A two-dimensional donor in a 135° sector with a Robin wall: Temple and Lehmann bounds

In effective atomic units, H = −½∇² − 1/r acts in the 2D continuum region r < 3, 0 < φ < 3π/4, with ∂ψ/∂r = −0.25ψ at r = 3 and ψ = 0 on the flat part of the boundary. The wave function is regular at r = 0. Enclose E, the lowest level with the angular factor sin(4φ/3). Levels are counted within that sector.

Bounds, including intermediate ones, are rounded outwards (lower ones down, upper ones up). Gaps and percentages come from the printed numbers.

If E < ρ ≤ E₂, the second level, then (H − E)(H − ρ) ≥ 0. That gives Temple's E ≥ ⟨H⟩ − variance/(ρ − ⟨H⟩) whenever ⟨H⟩ < ρ. A polynomial with one node whose local energy Hψ/ψ is proved to exceed 1.2 shows that E₂ does too. Take ρ = 1.2.

The angular factor is an eigenfunction of the angular Laplacian with eigenvalue −16/9. Put r = 3x and write the radial function as r^(4/3) f(x). On 0 < x < 1,
  Hf = [−3x f″ − 11f′ − 18f]/(54x).
The measure is x^(11/3) dx, and f needs f′(1) = −(25/12)f(1). The first three basis functions are
  f₁ = 37 − 25x,  Hf₁ = −(391/54)/x + 25/3
  f₂ = 49x − 37x²,  Hf₂ = −(539/54)/x + 77/27 + (37/3)x
  f₃ = 61x² − 49x³,  Hf₃ = −854/27 + (467/18)x + (49/3)x²
i, j | ⟨fᵢ, fⱼ⟩ | ⟨fᵢ, Hfⱼ⟩ | ⟨Hfᵢ, Hfⱼ⟩
1, 1 | 28863/476 | −3717/748 | 975437/598752
1, 2 | 201339/3910 | −50/17 | 2664275/925344
2, 2 | 270027/5980 | 151/460 | 3997909/660960
1, 3 | 266139/5980 | −1597/920 | 8712709/2544696
2, 3 | 346491/8671 | 88779/40664 | 15177181/1900260
3, 3 | 434619/12064 | 807019/173420 | ≈12.0603131

Alone, f₁ has ⟨H⟩ = −2891/35277 ≈ −0.0820 and variance 0.02015. Subtracting 0.02015/1.282 ≈ 0.0157 gives E ≥ −0.0977.
The 2×2 secular equation ε² − 1.13807ε − 0.118892 ≈ 0 has roots −0.096316 and 1.2344 (rounded up), so E ≤ −0.096316. Lehmann's vector, which maximizes the Temple bound, is near
  f = 3f₁ − f₂ = 111 − 124x + 37x²,
  Hf = −(317/27)/x + 598/27 − (37/3)x,
with ⟨H⟩ ≈ −0.09488 and variance 0.003184. Subtracting 0.003184/1.295 ≈ 0.00246 gives E ≥ −0.09734.
The 3×3 secular equation ε³ − 4.98422ε² + 4.20152ε + 0.453844 ≈ 0 has roots −0.096708, 1.2135 and 3.8676 (rounded up), so E ≤ −0.096708. Lehmann's vector is near
  f = 17f₁ − 12f₂ + 3f₃ = 629 − 1013x + 627x² − 147x³,
  Hf = −(179/54)/x + 113/9 − (421/6)x + 49x²,
with ⟨H⟩ ≈ −0.0961729 and variance 7.066e-4. Subtracting 7.066e-4/1.296 ≈ 0.0005452 gives E ≥ −0.096719.

More polynomials close the gap, which is given relative to Δ = E₂ − E ≈ 1.30:
functions | Ritz upper | Temple with Ritz's vector | Lehmann lower | gap/Δ | seconds
1 | −0.081 | −0.098 | −0.098 | 0.013 | 0.001
2 | −0.09631 | −0.09765 | −0.09730 | 7.6e-4 | 0.003
3 | −0.0967087 | −0.0967439 | −0.0967172 | 6.5e-6 | 0.004
4 | −0.09671356 | −0.09671400 | −0.09671388 | 2.5e-7 | 0.004
6 | −0.096713595126 | −0.096713595141 | −0.096713595138 | 9.2e-12 | 0.008

At ρ = 1.2, raising the lower bound from −0.0967172 to −0.096713595138 closes 42% of the 3-function gap.

The sector's lowest level of H + g/r is concave in g, with slope ⟨1/r⟩. Local-energy bounds put it above −0.04512 at g = 0.1, above −0.14896 at g = −0.1 and below −0.09671 at g = 0. The two chords give 0.5159 ≤ ⟨1/r⟩ ≤ 0.5225.